Ground-state energy of soft matter in 6 dimensions with the contact repulsion max(0, 1 − r/1.9)^(3/2)

Identical classical particles lie in 6 dimensions at mean density 1, with the pair energy v(r) = max(0, 1 − r/1.9)^(3/2). They may coincide. Bound e₀, the infimum of the energy per particle e over all periodic configurations, with any cell and any number of particles in it.

Bounds are rounded outwards (lower ones down, upper ones up) after allowing for numerical error, which can move even a round value. Unless stated otherwise, gaps come from the printed bounds.

Poisson summation gives, for any smooth and rapidly falling radial h,
e = [ĥ(0) − h(0)]/2 + ½ Σ n (v − h)(r) + ½ Σ m ĥ(k),
where n is the mean number of partners at distance r, m ≥ 0 is the Bragg intensity at |k| > 0 (1 for each reciprocal vector of a lattice), and transforms use exp(−2πik·x). The first term is Cohn and Kumar's bound if h ≤ v and ĥ ≥ 0. Numerically v̂(0) = 16.58, and v̂ dips to −0.11 at k = 0.82, so h = v isn't allowed. The E₆* crystal has its first Bragg shell at 1.290, and putting that at the dip would take (1.290/0.82)⁶ = 15 particles per site.

The best trial crystal from a wider scan, and four of its rivals, with each pair on a site costing v(0) = 1. Both v and e use the unrounded r, and e covers all shells, with the tail bounded.
crystal | per site | first three r (n) on other sites | v(r) | e, at most
E₆ | 10 | 1.894 (720), 2.679 (2700), 3.281 (7200) | 0.000169, 0, 0 | 4.57
E₆ | 9 | 1.861 (648), 2.632 (2430), 3.224 (6480) | 0.00292, 0, 0 | 4.95
E₆ | 11 | 1.925 (792), 2.722 (2970), 3.333 (7920) | 0, 0, 0 | 5.01
E₆* | 11 | 1.887 (594), 2.311 (792), 2.984 (4752) | 0.000559, 0, 0 | 5.17
D₆ | 11 | 1.879 (660), 2.657 (2772), 3.254 (5984) | 0.00117, 0, 0 | 5.39

A certificate of degree 3. With x = 0.5πr² and y = πk²/0.5, the transform takes x, x², x³ times e⁻ˣ to 3 − y, 12 − 8y + y², 60 − 60y + 15y² − y³ times 0.5^(−3) e⁻ʸ. So
h = (0.876 + 0.042x + 0.133x² − 0.0297x³) e⁻ˣ has
ĥ = 0.5^(−3) (0.816 + 0.676y − 0.3125y² + 0.0297y³) e⁻ʸ.
Interval arithmetic proves h ≤ v and ĥ ≥ 0. It's nearly tight at r = 0.34 (v = 0.7440, h = 0.7404), r = 1.9 (v = 0, h = −8.496×10⁻⁵) and k = 0.95 (ĥ = 0.00045). With ĥ(0) = 6.5280 it gives e₀ ≥ 2.8.

Higher degrees, verified in the same way, with the best of five widths. Gaps are relative to the correlation energy, 3.72, by which the upper bound undercuts the 8.29 of uncorrelated particles. The shells (uncertified) are the first with a weight over 0.001 in the relaxed optimum, the cheapest n, m ≥ 0 that obey Poisson's formula to that degree. No configuration need have them.
degree | x/πr² | r (n) | k (m) | lower bound | gap | seconds (for that width)
3 | 0.5 | 0.343 (7.74), 1.898 (834) | 0.953 (87.8) | 2.88 | 45% | 0.08
7 | 0.5 | 0.348 (9.19), 1.897 (761), 2.831 (5122) | 0.907 (72.1), 1.398 (405) | 3.41 | 31% | 0.1
15 | 0.8 | 0.327 (9.26), 1.897 (751), 2.752 (3432) | 0.902 (71.8), 1.363 (346) | 3.51 | 28% | 0.1
27 | 1 | 0.326 (9.25), 1.897 (750), 2.745 (3261) | 0.902 (72), 1.362 (344) | 3.51 | 28% | 0.3
Degree 41 gave no better verified bound. So 3.51 ≤ e₀ ≤ 4.57.

The gap, from unrounded values, shell by shell in the best trial state:
shell | n or m | share of gap
r = 0 | 9 | 47.3%
r = 1.894 | 720 | 0.6%
r = 2.679 | 2700 | 0.8%
k = 0.862 | 54 | 10.9%
k = 1.056 | 72 | 32.7%
k = 1.363 | 432 | under 0.1%
Farther shells supply 7.7%.

The last h also proves e₀ ≥ 3.959ρ − 0.449 at every density ρ. If no two particles are closer than r₀, h ≤ v is only needed beyond it, and degree 41 gives no gain for r₀ = 0.3, e ≥ 3.86 for r₀ = 0.5 and e ≥ 5.10 for r₀ = 0.7. So no configuration that keeps all particles 0.7 apart can reach e₀.